Local energies of the spin-3/2 Ising–Heisenberg trimerized chain

Each cell n ∈ ℤ has spins aₙ, bₙ and cₙ of length 3/2 (ħ = 1), and

H = Σₙ [aᶻₙbᶻₙ + bᶻₙcᶻₙ + 1.5 cₙ·aₙ₊₁].

Bound the ground-state energy per cell, e, by Barta's inequality with Jastrow functions.

Bounds are rounded outwards (lower ones down, upper ones and ⟨H⟩ up), but a fraction's decimal after ≈ is rounded to the nearest. Gaps come from the printed bounds.

Turning every aₙ by π about z leaves no positive off-diagonal element. The ground state is then nonnegative, so for any ψ > 0, e is an average of the local energy Hψ/ψ per cell over configurations, and at least its minimum. For spins of length s and z component m, put ψ = φ Π √binomial(2s, s + m). A step from m to m ± 1 then contributes s ∓ m in place of a square root. A pattern lists the sites in the order a₁, b₁, c₁, a₂, … and repeats. Single and double arrows are m = ±½ and ±3/2.

For φ = 1 the local energy is 7.875 on ⇑⇑⇑, 1.875 on ⇑⇑↑, −4.125 on ⇑⇑↓, −10.125 on ⇑⇑⇓, −7.125 on ⇑⇓↓ and −14.625 on ⇑⇓⇑⇓⇑⇓, and a search of all patterns finds nothing lower than −14.625.

For φ = Πₙ u^((aᶻₙ)² + (cᶻₙ)²), lowering cᶻₙ and raising aᶻₙ₊₁ multiplies φ by u^(−2cᶻₙ + 2aᶻₙ₊₁ + 2) (with the values before the move).

pattern | local energy | at u = 3/2
⇑⇑⇑ | 7.875 | 7.8750
⇑⇑↑ | 1.875 | 1.8750
⇑⇑↓ | 0.375 − 4.5u⁻² | −1.6250
⇑⇑⇓ | −3.375 − 6.75u⁻⁴ | −4.7083
↑⇓↑ | −1.125 − 3u² | −7.8750
⇑⇓⇑⇓⇑⇓ | −7.875 − 6.75u⁻⁴ | −9.2083
↑⇓↑↓⇑↓ | −4.875 − 0.75u⁴ | −8.6719

Each piece of the local energy depends on at most two consecutive spins, so a configuration is a path through overlapping words, and the lowest is a cycle. The table shows a few, including the lowest from a search of them all, the pattern ⇑⇓⇑⇓⇑⇓, so e ≥ −221/24 ≈ −9.2083.

For φ = Πₙ u^((aᶻₙ)² + (cᶻₙ)²) v^(2 (aᶻₙbᶻₙ + bᶻₙcᶻₙ)) w^(2 cᶻₙaᶻₙ₊₁), lowering cᶻₙ and raising aᶻₙ₊₁ multiplies φ by u^(−2cᶻₙ + 2aᶻₙ₊₁ + 2) v^(−2bᶻₙ + 2bᶻₙ₊₁) w^(2cᶻₙ − 2aᶻₙ₊₁ − 2).

pattern | local energy | at u = 10/9, v = 5/6, w = 7/8
⇑⇑⇑ | 7.875 | 7.8750
⇑⇑↑ | 1.875 | 1.8750
⇑⇑↓ | 0.375 − 4.5u⁻²w² | −2.4157
⇑⇑⇓ | −3.375 − 6.75u⁻⁴w⁴ | −5.9710
⇑⇓⇑⇓⇑⇓ | −7.875 − 6.75u⁻⁴v⁶w⁴ | −8.7444
↑⇑↑↓⇓↓ | 1.125 − 3v⁻⁶ − 0.75u⁴v⁶w⁻⁴ | −8.4860
↑⇓↑↓⇑↓ | −1.875 − 3v⁶ − 0.75u⁴v⁻⁶w⁻⁴ | −8.7027

With words of four spins, the search finds no cycle below the pattern ⇑⇓⇑⇓⇑⇓, so e ≥ −8.7444.

A matrix-product state of bond dimension 4 gives e ≤ −8.733687. Each row below optimizes one factor for every product of z components of its type and of even degree. Distances count places in the order above. The factors printed above were simplified, so a row of the same type can do better. A gap is the distance to −8.733687 as a fraction of |e| ≈ 8.733687.

products | factors | e ≥ | gap | some lowest patterns | ⟨H⟩ in ψ | time
one site | 3 | −9.080 | 4.0% | ⇑⇓⇑⇓⇑⇓, ↑⇓↑↓⇑↓ | −2.067 | 0.01 s
pairs, distance ≤ 1 | 6 | −8.7351 | 0.016% | ⇑⇓⇑⇓⇑⇓, ↑⇑↑↓⇓↓, ↑⇓↑↓⇑↓ | −5.432 | 0.02 s
pairs, distance ≤ 2 | 9 | −8.7351 | 0.016% | ⇑⇓⇑⇓⇑⇓, ↑⇑↑↓⇓↓, ↑⇓⇑⇓⇑↓ | −5.452 | 0.06 s
degree ≤ 4, distance ≤ 1 | 15 | −8.733688 | 0.000011% | ⇑⇑⇑⇓⇓⇓, ⇑⇑↑⇓⇓↓, ⇑↓⇑⇓↑⇓ | −5.299 | 0.06 s

So local energies and that state give −8.733688 ≤ e ≤ −8.733687. The lower bound comes from the optimized factors of the row “degree ≤ 4, distance ≤ 1”, by a separate certificate that is not printed. For comparison, locally translation-invariant density matrices on five spins give e ≥ −8.733688 (1 s).